31 particles with the logarithmic repulsion −ln r in a periodic 2D cell

31 identical classical particles lie in a periodic cell of area 31, which is a square. They and their images interact by v(r) = −ln r, in a uniform neutralizing background. Enclose e₀, the least value of the energy per particle e.

Bounds, including those on the frustration, are rounded outwards (lower ones down, upper ones up). Gaps come from the printed bounds.

The edges are 5.568, 5.568, and the wave exp(2πik·x) with indices (n₁ n₂) has k² = q/31, where q = n₁² + n₂². Take Ewald's split v = s + w with s = ½E₁(πr²), and let a hat denote the Fourier transform. Then e = b + ½ Σ s(r) + ½ Σ m ŵ(k). The first sum is over a particle's partners and images, averaged over particles, and the second over k ≠ 0, with m = |Σ exp(2πik·x)|²/961. The constant is b = [−ŝ(0) − w(0)]/2 = −0.680486. Both sums are nonnegative, so e₀ ≥ −0.6805.

A Bravais lattice fits if its reciprocal basis has integer indices with determinant ±31. The best found are:
basis | q | first three r (partners) | ½ Σ s | ½ Σ m ŵ | e, at most
(5 −2) (3 5) | 29, 34 | 0.967 (2), 1.047 (2), 1.308 (2) | 0.011190 | 0.014105 | −0.65519
(1 5) (6 −1) | 26, 37 | 0.916 (2), 1.093 (2), 1.403 (2) | 0.0132 | 0.0170 | −0.6502
(4 −3) (5 4) | 25, 41 | 0.898 (2), 1.15 (2), 1.27 (2) | 0.0140 | 0.0182 | −0.6482
(1 4) (7 −3) | 17, 58 | 0.741 (2), 1.368 (2), 1.448 (2) | 0.03650 | 0.05225 | −0.5917
The best of 304 numerical descents is lower by 0.00299. A particle's nearest partners average 0.19 at 0.92–0.93, 0.13 at 0.96, 0.39 at 0.99–1.00, 0.39 at 1.02, 3.87 at 1.04–1.11 and 0.26 at 1.14–1.15, and its verified energy gives e₀ ≤ −0.65818.

Following Delsarte and Yudin, move a function g(x) = Σ g_k cos(2πk·x)/31 from the first sum to the second. Both stay nonnegative if g lies below s summed over images and g_k ≥ −ŵ(k), and the bound rises by [g₀ − g(0)]/2. Linear programs find g, and Taylor bounds on boxes prove the inequality. Gaps are relative to the 0.0223 between b and the upper bound. Unused waves have g_k = 0, so their ½ Σ m ŵ is dropped, which is listed for the best trial on the same scale. The relaxed (dual) optimum can give an unused wave an impossible m ≤ −0.002, and the first with k² < 5.5 is named.
q up to | waves | lower bound | gap | dropped | violated | seconds
10 | 36 | −0.6780 | 89% | 55% | m(3 2) = −0.51 | 0.06
20 | 68 | −0.6724 | 64% | 53% | m(4 3) = −0.19 | 0.2
34 | 108 | −0.6695 | 51% | 13% | m(6 3) = −0.17 | 0.4
68 | 220 | −0.66054 | 11% | under 0.1% | m(6 6) = −0.23 | 0.4
104 | 332 | −0.66031 | 9.6% | under 0.1% | m(11 0) = −0.041 | 0.5
153 | 488 | −0.66030 | 9.5% | under 0.1% | m(12 4) = −0.11 | 0.7
So −0.66030 ≤ e₀ ≤ −0.65818.

Some waves of the best certificate, with m averaged over those related by symmetry (uncertified; 0 means zero within the solvers' tolerance):
indices | number | q | k | ŵ | ŵ + g_k | m, relaxed | m, trial
(1 0) | 4 | 1 | 0.180 | 4.46 | 4.46 | 0 | 1×10⁻⁷
(1 1) | 4 | 2 | 0.254 | 2.01 | 2.02 | 0 | 5×10⁻⁶
(2 0) | 4 | 4 | 0.359 | 0.822 | 0.819 | 0 | 8×10⁻⁷
(3 2) | 8 | 13 | 0.648 | 0.102 | 0.0877 | 0 | 0.00079
(4 1) | 8 | 17 | 0.741 | 0.0518 | 0.0382 | 0 | 1×10⁻⁶
(3 3) | 4 | 18 | 0.762 | 0.0442 | 0.0308 | 0 | 3×10⁻⁵
(4 2) | 8 | 20 | 0.803 | 0.0325 | 0.0200 | 0 | 0.0016
(4 3) | 8 | 25 | 0.898 | 0.0157 | 0.00585 | 0 | 0.0031
(5 0) | 4 | 25 | 0.898 | 0.0157 | 0.00608 | 0 | 0.00048
(5 1) | 8 | 26 | 0.916 | 0.0136 | 0.00450 | 0 | 0.00091
(5 2) | 8 | 29 | 0.967 | 0.00900 | 0.0016 | 0 | 0.025
(4 4) | 4 | 32 | 1.016 | 0.00602 | 0.00024 | 0 | 0.040
(5 3) | 8 | 34 | 1.047 | 0.00463 | 0 | 0.35 | 0.39
(6 0) | 4 | 36 | 1.078 | 0.00357 | 0 | 0.28 | 0.28
(6 1) | 8 | 37 | 1.092 | 0.00314 | 0 | 0.14 | 0.026
(6 2) | 8 | 40 | 1.136 | 0.00214 | 0 | 0.057 | 0.0097
(5 4) | 8 | 41 | 1.150 | 0.00189 | 0 | 0.080 | 0.013
(6 3) | 8 | 45 | 1.205 | 0.00115 | 0.00028 | 0 | 0.037
(7 0) | 4 | 49 | 1.257 | 0.000702 | 0.00075 | 0 | 0.020
(5 5) | 4 | 50 | 1.270 | 0.000622 | 0.00059 | 0 | 0.00032
(7 1) | 8 | 50 | 1.270 | 0.000622 | 0.00083 | 0 | 0.032
Over all waves, and from unrounded values, the trial's ½ Σ (ŵ + g_k) m is 62% of the gap, with 13% from (3 2), and its pairs' s − g is the rest.

The infinite triangular crystal has e = −0.660559. This cell provably frustrates it, by between 0.00025 and 0.0024 per particle.